Ground-state bootstrap of a double well coupled to a harmonic mode

On the whole of ℝ², with ħ = 1, H = ½(p_x² + p_y²) + V and
  V = (x² − 1)² + 0.25x + 3(y − x²)².
Bound the ground energy E₀ on both sides.

Bounds, including derived ones, are rounded outwards (lower ones down, upper ones up). Widths, growth factors and percentages come from the printed numbers, and keep two significant digits.

Expanded, V = 4x⁴ − 6x²y − 2x² + 3y² + 0.25x + 1. The partial derivatives of V are
  V_x = 16x³ − 12xy − 4x + 0.25
  V_y = −6x² + 6y
Stationarity, ⟨[H, O]⟩ = 0, gives
  O = xp_x: ⟨p_x²⟩ = 16⟨x⁴⟩ − 12⟨x²y⟩ − 4⟨x²⟩ + 0.25⟨x⟩
  O = yp_y: ⟨p_y²⟩ = −6⟨x²y⟩ + 6⟨y²⟩
  O = p_x: 16⟨x³⟩ − 12⟨xy⟩ − 4⟨x⟩ + 0.25 = 0
  O = p_y: −6⟨x²⟩ + 6⟨y⟩ = 0
So E₀ = ⟨ε⟩, with ε = 12x⁴ − 15x²y − 4x² + 6y² + 0.375x + 1.

Every state has ⟨O†O⟩ ≥ 0, and the ground state also has ⟨O†[H, O]⟩ ≥ 0, as O cannot lower its energy. For O = ∂_x + W, with a polynomial W, these are ⟨P⟩ ≥ 0 and ⟨N⟩ ≥ 0, where
  P = xV_x + W² − W_x, N = ½V_xx − 2WV_x + 0.5|∇W|², and likewise in the other variables.

From below:
  O = ∂_x + 0.2 + 0.5x + 0.1y − 0.2x²: P₁ = 16.04x⁴ − 0.2x³ − 12.04x²y − 3.83x² + 0.1xy + 0.01y² + 0.85x + 0.04y − 0.46
  O = ∂_y + 2.4y − 2.4x²: P₂ = 5.76x⁴ − 17.52x²y + 11.76y² − 2.4
  ε − 0.5P₁ − 0.5P₂ = 1.1x⁴ + 0.1x³ − 0.22x²y − 2.085x² − 0.05xy + 0.115y² − 0.05x − 0.02y + 2.43
This equals 1.26 + vᵀGv, where the positive pivots of G's Gaussian elimination show that it is a sum of squares:
  v = (y, x², x, 1), G = [0.115, −0.11, −0.025, −0.01; −0.11, 1.1, 0.05, −1.05; −0.025, 0.05, 0.015, −0.025; −0.01, −1.05, −0.025, 1.17], pivots ≈ 0.12, 0.99, 0.0089, 0.041
Hence E₀ ≥ 1.26.

Give weight 1 to x and weight 2 to y and each momentum. Both conditions, for all O up to a total weight, and stationarity, for products of two such O, form a semidefinite program in the moments. Its least and greatest ⟨H⟩ bound E₀, and its duals are checked exactly. The width between the bounds is relative to the zero-point energy, E₀ − min V ≈ 2.77.

constraints | free moments | lower | upper | width | seconds
⟨V⟩ with position moments only | 8 | −0.2538 | none | — | 0.007
weight 2, without ⟨O†[H, O]⟩ ≥ 0 | 6 | 1.34 | none | — | 0.008
weight 2 (6 operators) | 7 | 1.34 | 3.42 | 0.75 | 0.03
weight 3 (10 operators) | 15 | 2.491 | 2.80 | 0.11 | 0.04
weight 4 (20 operators) | 24 | 2.51462 | 2.5199 | 0.0019 | 0.1
weight 5 (30 operators) | 42 | 2.515242 | 2.515346 | 3.8×10⁻⁵ | 0.3
weight 6 (50 operators) | 55 | 2.51527329 | 2.51527395 | 2.4×10⁻⁷ | 1

Trial states give E₀ ≤ 2.69 (Hartree product) and E₀ ≤ 2.51527362 (44 oscillator states a variable). The bootstrap's upper bound passes the first at weight 4.

With constraints left out at weight 4, each bound's distance from the opposite end of the best interval, [2.51527329, 2.51527362], grows by the factor in brackets:

restriction | lower | upper
no product of two momenta | 2.5107 (×7.0) | 2.534 (×4.0)
no O above weight 2 mixes variables | 2.443 (×110) | 2.87 (×77)
⟨O†O⟩ only without momenta | 1.62 (×1400) | 2.64 (×27)
⟨O†[H, O]⟩ ≥ 0 only to weight 3, stationarity kept | 2.504 (×17) | 2.80 (×62)
⟨O†O⟩ only to weight 3 | 2.5060 (×14) | 2.552 (×7.9)

The same constraints bound other means. The further columns are uncertified.

mean of | certified at weight 4 | a loose optimum at weight 2, without ⟨O†[H, O]⟩ ≥ 0 | Hartree product state
x | [−0.1579, −0.1506] | −0.020 | −0.087
y | [0.3815, 0.3853] | 1.06 | 0.29
x² | [0.3815, 0.3853] | 1.06 | 0.29
y² | [0.4131, 0.4161] | 1.32 | 0.29
xy | [−0.1064, −0.1033] | −0.055 | −0.025
x⁴ | [0.3400, 0.3441] | 1.12 | 0.20
p_x² | [1.107, 1.121] | 0.24 | 1.02

The variance of x is at least 0.356, so the dipole sum rule makes its polarizability at least 4 × 0.356² ≥ 0.506. A Gaussian with variances 0.23 and 0.2, centred at (−0.06, 0.24), gives E₀ ≤ 2.778, above the best upper bound by 9.5% of the zero-point energy. The harmonic approximation min V + ½Σω, with min V ≈ −0.254 and ω ≈ 1.16, 6.23, gives 3.441, which is provably too high.